Building a superpotential for the cut-off Coulomb potential, one function at a time

In the continuum in three dimensions, H = −½∇² + V(r) in atomic units, with V(r) = −1/(r + 20). Bound the lowest level E with ℓ = 0 and with ℓ = 1 by factorizing H. Errors are relative to the binding energy.

Bounds are rounded outwards (lower ones down, upper ones up). Errors come from the printed numbers, unless stated otherwise.

For ℓ = 0 and any φ(r), let A = d/dr − 1/r + φ. On reduced radial functions H = ½A†A + L, where L = V + ½(φ′ + 2φ/r − φ²), so E ≥ inf L (Barta), as A†A ≥ 0. If the solution of Au = 0 has a finite norm and energy, it gives the upper bound ⟨L⟩. Maximizing inf L is a convex problem. Of 27 candidate terms, each step adds the one that does best and can be rounded and proved in interval arithmetic, with near ties going to the shorter formula. A few of the others, picked by rank, are compared with it, using unrounded and uncertified optima. The tables give each step's bounds, L at a few radii, and the time to round and prove the lower bound. Errors are measured from the middle of the node count's interval.

1. Alone, r e^(−0.05r) leaves an error of 3.0%. Using r/√(100 + r²) instead would make it 1.8 times as large, and using r/(400 + r²) instead would make it 3.5 times as large. With φ = 0.0158r e^(−0.05r), L = 0.0237e^(−0.05r) − 0.000395r e^(−0.05r) − 0.00012482r²e^(−0.1r) − 1/(20 + r) ≥ −0.02645, tightest at r ≈ 15.
2. Adding r e^(−0.0025r²) removes 60% of the error. That gain would be 32% as large with e^(−0.2r), 31% with a constant and 16% with r e^(−0.2r). With φ = 0.025r e^(−0.05r) − 0.0071r e^(−0.0025r²), L = −0.01065e^(−0.0025r²) + 0.00001775r²e^(−0.0025r²) − 0.000025205r²e^(−0.005r²) + 0.0375e^(−0.05r) − 0.000625r e^(−0.05r) + 0.0001775r²e^(−0.0025r(20 + r)) − 0.0003125r²e^(−0.1r) − 1/(20 + r) ≥ −0.02598, tightest at r ≈ 11.
3. Adding r/(100 + r²) removes 85% of the error. That gain would be 88% as large with r e^(−0.01r²), under 1% with 1/√r and under 1% with a constant. With φ = 0.0241r e^(−0.05r) − 0.00517r e^(−0.0025r²) − 0.27r/(100 + r²), φ′ = 0.001205(20 − r)e^(−0.05r) + 0.00002585(r² − 200)e^(−0.0025r²) + 0.27(10 + r)(r − 10)/(100 + r²)² and L ≥ −0.025717, tightest at r ≈ 11 and 21.

A validated node count gives −0.0256700 < E < −0.0256699.
step | lower | error | upper | error | L(2) | L(6.8) | L(12) | L(20) | L(30) | time
1 | −0.02645 | 3.0% | u ∉ L² | – | −0.02513 | −0.02528 | −0.02626 | −0.02594 | −0.02295 | 10 ms
2 | −0.02598 | 1.2% | u ∉ L² | – | −0.02361 | −0.02544 | −0.02597 | −0.02578 | −0.02575 | 40 ms
3 | −0.025717 | 0.18% | u ∉ L² | – | −0.025653 | −0.025709 | −0.025715 | −0.025717 | −0.025088 | 70 ms

Refitting without one term multiplies the final unrounded error by 43 (r e^(−0.05r)), 17 (r e^(−0.0025r²)) and 6.6 (r/(100 + r²)). At step 3 the dual optimum (uncertified), the lowest-energy distribution that these terms can't rule out, puts probabilities 0.18, 0.46 and 0.36 at r ≈ 5.35, 10.3 and 20.7. Its ⟨r⟩ ≈ 13.2 and ⟨V⟩ ≈ −0.0311 compare with the true 13.1 and −0.0312.

For ℓ = 1, L = V + ½(φ′ + 4φ/r − φ²).

1. Alone, r/√(100 + r²) leaves an error of 3.5%. Using r e^(−0.05r) instead would make it 1.8 times as large, and using a constant instead would make it 2.0 times as large. With φ = 0.122r/√(100 + r²), L = 0.305/√(100 + r²) − 1/(20 + r) − 0.007442r²/(100 + r²) − 0.061r²/(100 + r²)^(3/2) ≥ −0.0195, tightest at r ≈ 0 and 20. Here u = r² exp(−0.122√(100 + r²)).
2. Adding r e^(−0.0025r²) removes 54% of the error. That gain would be 78% as large with r/(400 + r²). With φ = 0.141r/√(100 + r²) − 0.00175r e^(−0.0025r²), L = −0.004375e^(−0.0025r²) + 0.000004375r²e^(−0.0025r²) − 0.00000153125r²e^(−0.005r²) + 0.3525/√(100 + r²) + 0.00024675r²e^(−0.0025r²)/√(100 + r²) − 1/(20 + r) − 0.0099405r²/(100 + r²) − 0.0705r²/(100 + r²)^(3/2) ≥ −0.01915, tightest at r ≈ 0 and 23. Here u = r² exp(−0.141√(100 + r²) − 0.35e^(−0.0025r²)).
3. Adding r e^(−0.05r) removes 43% of the error. That gain would be 93% as large with 1/r. With φ = 0.1r/√(100 + r²) − 0.0036r e^(−0.0025r²) + 0.0062r e^(−0.05r), φ′ = 10/(100 + r²)^(3/2) + 0.000018(r² − 200)e^(−0.0025r²) + 0.00031(20 − r)e^(−0.05r) and L ≥ −0.01902, tightest at r ≈ 15 and 31.

A validated node count gives −0.0188463 < E < −0.0188462.
step | lower | error | upper | error | L(6) | L(13) | L(21) | L(30) | L(50) | time
1 | −0.0195 | 3.5% | −0.018796 | 0.27% | −0.01566 | −0.01872 | −0.01948 | −0.01879 | −0.01661 | 20 ms
2 | −0.01915 | 1.6% | −0.018826 | 0.11% | −0.01567 | −0.01858 | −0.01914 | −0.01913 | −0.01822 | 40 ms
3 | −0.01902 | 0.92% | −0.018835 | 0.060% | −0.01705 | −0.01895 | −0.01891 | −0.01900 | −0.01725 | 60 ms